XY triangular-lattice fragment of six spins with a staggered mode

With Pauli matrices X, Y, Z, and no cut-off on the quanta, whose energy is the unit,
H = h + a†a + gV(a + a†), g = 0.3,
h = −0.25(X₁X₂ + Y₁Y₂ + X₂X₃ + Y₂Y₃ + X₂X₄ + Y₂Y₄ + X₂X₅ + Y₂Y₅ + X₃X₄ + Y₃Y₄ + X₄X₅ + Y₄Y₅ + X₄X₆ + Y₄Y₆),
V = X₁ − X₂ + X₃ + X₄ + X₅ − X₆.
Enclose the lowest energy E.

Bounds are rounded outwards (lower ones down, upper ones up). Gaps come from the printed numbers.

h has the lowest level −2.150. With |A|² = A†A, dropping |a + gV|² leaves h − 0.09V² ≥ −3.000, where
V² = 6 − 2(X₁X₂ − X₁X₃ − X₁X₄ − X₁X₅ + X₁X₆ + X₂X₃ + X₂X₄ + X₂X₅ − X₂X₆ − X₃X₄ − X₃X₅ + X₃X₆ − X₄X₅ + X₄X₆ + X₅X₆).
The bound ignores the commutators
C = [h, V] = −0.5i(Y₁Z₂ − Z₁Y₂ − Y₂Z₃ + Z₂Y₃ − Y₂Z₄ + Z₂Y₄ − Y₂Z₅ + Z₂Y₅ − Y₃Z₄ − Z₃Y₄ − Y₄Z₅ − Z₄Y₅ + Y₄Z₆ − Z₄Y₆),
D = [V, C] = 2(Y₁Y₂ + Z₁Z₂ + Y₂Y₃ + Z₂Z₃ + Y₂Y₄ + Z₂Z₄ + Y₂Y₅ + Z₂Z₅ + Y₃Y₄ − Z₃Z₄ + Y₄Y₅ − Z₄Z₅ + Y₄Y₆ + Z₄Z₆),
C†C = 3.5 − 0.5(X₁X₂ − Y₁Y₃ − Z₁Z₃ − Y₁Y₄ − Z₁Z₄ − Y₁Y₅ − Z₁Z₅ + X₂X₃ − Y₂Y₃ + Z₂Z₃ + X₂X₄ + X₂X₅ − Y₂Y₅ + Z₂Z₅ − Y₂Y₆ − Z₂Z₆ − X₃X₄ − Y₃Y₄ − Z₃Z₄ − Y₃Y₆ + Z₃Z₆ − X₄X₅ − Y₄Y₅ − Z₄Z₅ + X₄X₆ − Y₅Y₆ + Z₅Z₆) + Y₂Y₄ − Z₂Z₄ + Y₃Y₅ + Z₃Z₅ − 0.5(Y₁Z₂Y₃Z₄ + Y₁Z₂Z₃Y₄ − Z₁Y₂Y₃Z₄ − Z₁Y₂Z₃Y₄ + Y₁Z₂Y₄Z₅ + Y₁Z₂Z₄Y₅ − Z₁Y₂Y₄Z₅ − Z₁Y₂Z₄Y₅ − Y₁Z₂Y₄Z₆ + Y₁Z₂Z₄Y₆ + Z₁Y₂Y₄Z₆ − Z₁Y₂Z₄Y₆ − Y₂Y₃Z₄Z₅ − Y₂Z₃Z₄Y₅ + Z₂Y₃Y₄Z₅ + Z₂Z₃Y₄Y₅ + Y₂Z₃Y₄Z₆ − Y₂Z₃Z₄Y₆ − Z₂Y₃Y₄Z₆ + Z₂Y₃Z₄Y₆ + Y₂Y₄Z₅Z₆ − Y₂Z₄Z₅Y₆ − Z₂Y₄Y₅Z₆ + Z₂Z₄Y₅Y₆) + Y₂Z₃Y₄Z₅ − Z₂Y₃Z₄Y₅.

Eigenstates have ⟨[H, Va]⟩ = ⟨(C − V)a − gV²⟩ = 0. Adding cg times this and its adjoint turns the square into |a + g(1 − c)V − gcC|², and leaves h − g²[(1 + c²)V² − c(1 − c)D + c²C†C]. Its lowest level, a lower bound on E for any c, is at least −2.987 at c = 0.03, −2.981 at 0.05, −2.976 at 0.1, −2.983 at 0.15 and −3.002 at 0.2 (near the best of eleven values tried, 10 ms in all). For c = 0.1 the operator is
h − 0.0909V² + 0.0081D − 0.0009C†C.

The adiabatic bound works with the coordinate q = (a + a†)/2 instead. The zero-point energy of an oscillator of frequency κ gives a†a ≥ (1 − κ²)q² − (1 − κ)/2, and what is left can be minimized at each q. The lowest level of h + 0.6qV is concave in q, so it lies above its chords, and its slope is at most 3.6 in size. At q = 0, ±0.4, …, ±2.4 it is at least −2.15, −2.536, −3.42, −4.351, −5.294, −6.579, −7.99. With κ = 0.15 the worst piece is −1.558 − 2.3275q + 0.9775q² − 0.425, at q ≈ 1.191, so E ≥ −3.369. A finer and wider grid gives −3.368 at κ = 0.15, and a coherent state at q = 1.2 gives E ≤ −2.910.

Ritz gives −2.411 with 1 quantum, −2.687 with 2, −2.891 with 4 and −2.925862 with 8. From below, E ≥ x if every 64×64 pivot Fₙ = h + n − x − (n + 1)g²VFₙ₊₁⁻¹V is positive, where a completed square shows Fₙ ≥ n/2 for large n. With that and Ritz at 25 quanta, E is in [−2.9259601, −2.9259600] (0.1 s). Relative to the shift from h's level (≈ 0.776) the gaps are 9.5% (square), 6.4% (commutator) and 57% (adiabatic).

uncertified means | h | V² | D | C†C
lowest level at c = 0 | −1.70 | 14.39 | 5.57 | 5.37
at c = 0.1 | −1.66 | 14.79 | 4.74 | 5.10
Ritz state, with ⟨a†a⟩ ≈ 1.3 | −1.57 | 15.34 | 3.12 | 5.04

As g varies, with the lower bounds on the left:
g | square | commutator (c) | adiabatic (κ) | E | coherent state
0.075 | −2.175 | −2.171 (0.2) | −2.226 (0.88) | [−2.167, −2.166] | −2.149
0.15 | −2.249 | −2.233 (0.2) | −2.378 (0.65) | [−2.217, −2.216] | −2.160
0.225 | −2.469 | −2.440 (0.15) | −2.750 (0.3) | [−2.384, −2.383] | −2.328
0.3 | −3.000 | −2.976 (0.1) | −3.368 (0.15) | [−2.926, −2.925] | −2.910
0.45 | −6.628 | −6.620 (0.03) | −7.086 (0.05) | [−6.595, −6.594] | −6.592
0.6 | −12.254 | −12.250 (0.01) | −12.738 (0) | [−12.239, −12.238] | −12.228